Bounds on the spin states of a triangle of two-orbital ions with two electrons

The cluster has six orbitals and two electrons, with model parameters in eV:
- ions A, B and C: orbitals a and b at ε = 0, with b raised by 0.5; U = 2, J = 0.3
Each atom has Σ εᵢnᵢ + U Σ nᵢ↑nᵢ↓, plus Kanamori's (U − 5J/2)nᵢnⱼ − 2J Sᵢ·Sⱼ + J(c†ᵢ↑c†ᵢ↓cⱼ↓cⱼ↑ + h.c.) for each pair of its orbitals. The hopping −t Σσ (c†ᵢσ cⱼσ + h.c.) has t = 0.8 for A(a)–B(a), B(a)–C(a) and A(a)–C(a).

E(S) is this finite model's lowest energy with total spin S. Which spin is lowest, and how much of the Hilbert space does a proof need?

Bounds are rounded outwards (lower ones down, upper ones up, after a tiny safety margin that can shift even round values). Unless stated otherwise, differences and percentages come from the printed numbers, and those marked ≤ are rounded up.

Write n(s) for an atom with n electrons and spin s. The atomic multiplets used below are
- A, B and C: 0(0) at 0; 1(1/2) at 0 and 0.5; 2(1) at 1.6; 2(0) at 1.917 and 3.083

Sort the states of spin S into classes by the multiplet on each atom, merging classes that differ by a symmetry of the bond pattern. If a state's parts have lengths xₖ, then ⟨H⟩ ≥ Σ fₖxₖ² − 2Σ τₖₗxₖxₗ, where fₖ is class k's atomic energy and τₖₗ, for l < k, is the norm of the hopping between two classes. So this comparison matrix's lowest eigenvalue bounds E(S) from below. H also conserves the parity of the electron count in each of {A(a), B(a), C(a)}, A(b), B(b) and C(b), so each parity sector can have its own matrix, and E(S) is at least the least of their bounds. Numerically a lowest state lies in (even, even, even, even) for S = 0 and (odd, even, even, odd) for S = 1. There the matrix has three classes for S = 0 and two classes for S = 1. Hopping within a class lowers f by the amount shown.

class | A B C | f | τ to earlier rows, S = 0 | τ to earlier rows, S = 1 | x² at the bound, S = 0 | true weight
1 | 1(1/2) 1(1/2) 0(0) | 0 | 1.60 within | no such state | 0.810 | 0.810
2 | 1(1/2) 1(1/2) 0(0) | 0.5 | no such state | 0.800 within | – | –
3 | 2(1) 0(0) 0(0) | 1.6 | no such state | 1.13 to 2 | – | –
4 | 2(0) 0(0) 0(0) | 1.917 | 2.18 to 1 | no such state | 0.181 | 0.181
5 | 2(0) 0(0) 0(0) | 3.083 | 0.604 to 1 | no such state | 0.009 | 0.009

With their entries unrounded, the matrices' lowest eigenvalues are at least −2.6944 and −0.8274. Next, keep all states below a cut in f. Alone they give an upper bound. Keeping their coupling to the rest, whose own block is replaced by floors from its comparison matrix, gives a lower bound. For S = 0 the cuts keep 9 and 18 of 21 states. The last row is a verified diagonalization, and the others took 0.05 s in all.

method | E(0) | E(1)
classes by charge alone | ≥ −2.708 | ≥ −1.250
classes by multiplet | ≥ −2.695 | ≥ −0.828
classes by multiplet and parity | ≥ −2.695 | ≥ −0.828
cut at 1 eV | [−2.695, −1.599] | [−0.828, −0.799]
cut at 3 eV | [−2.695, −2.642] | [−0.828, −0.827]
all states | [−2.6944, −2.6943] | [−0.8274, −0.8273]

For S = 0 the multiplet bound in the sector shown is tight to 10⁻⁶ eV before rounding. The ground state is a singlet, and the triplet is 1866.9 to 1867.1 meV higher. Given its upper bound, the rows down to classes by charge alone already exclude the other spin shown.

With every hopping scaled, the bound by multiplet and parity and a numerical eigenvector give these brackets.

factor | E(0) | E(1) | width/|E(0)|
0.25 | [−0.52788, −0.52787] | [−0.20001, −0.19999] | ≤0.01%
0.5 | [−1.20240, −1.20239] | [−0.40001, −0.39999] | ≤0.01%
1.5 | [−4.24759, −4.24758] | [−1.60001, −1.59999] | ≤0.01%
2 | [−5.82176, −5.82175] | [−2.38487, −2.38486] | ≤0.01%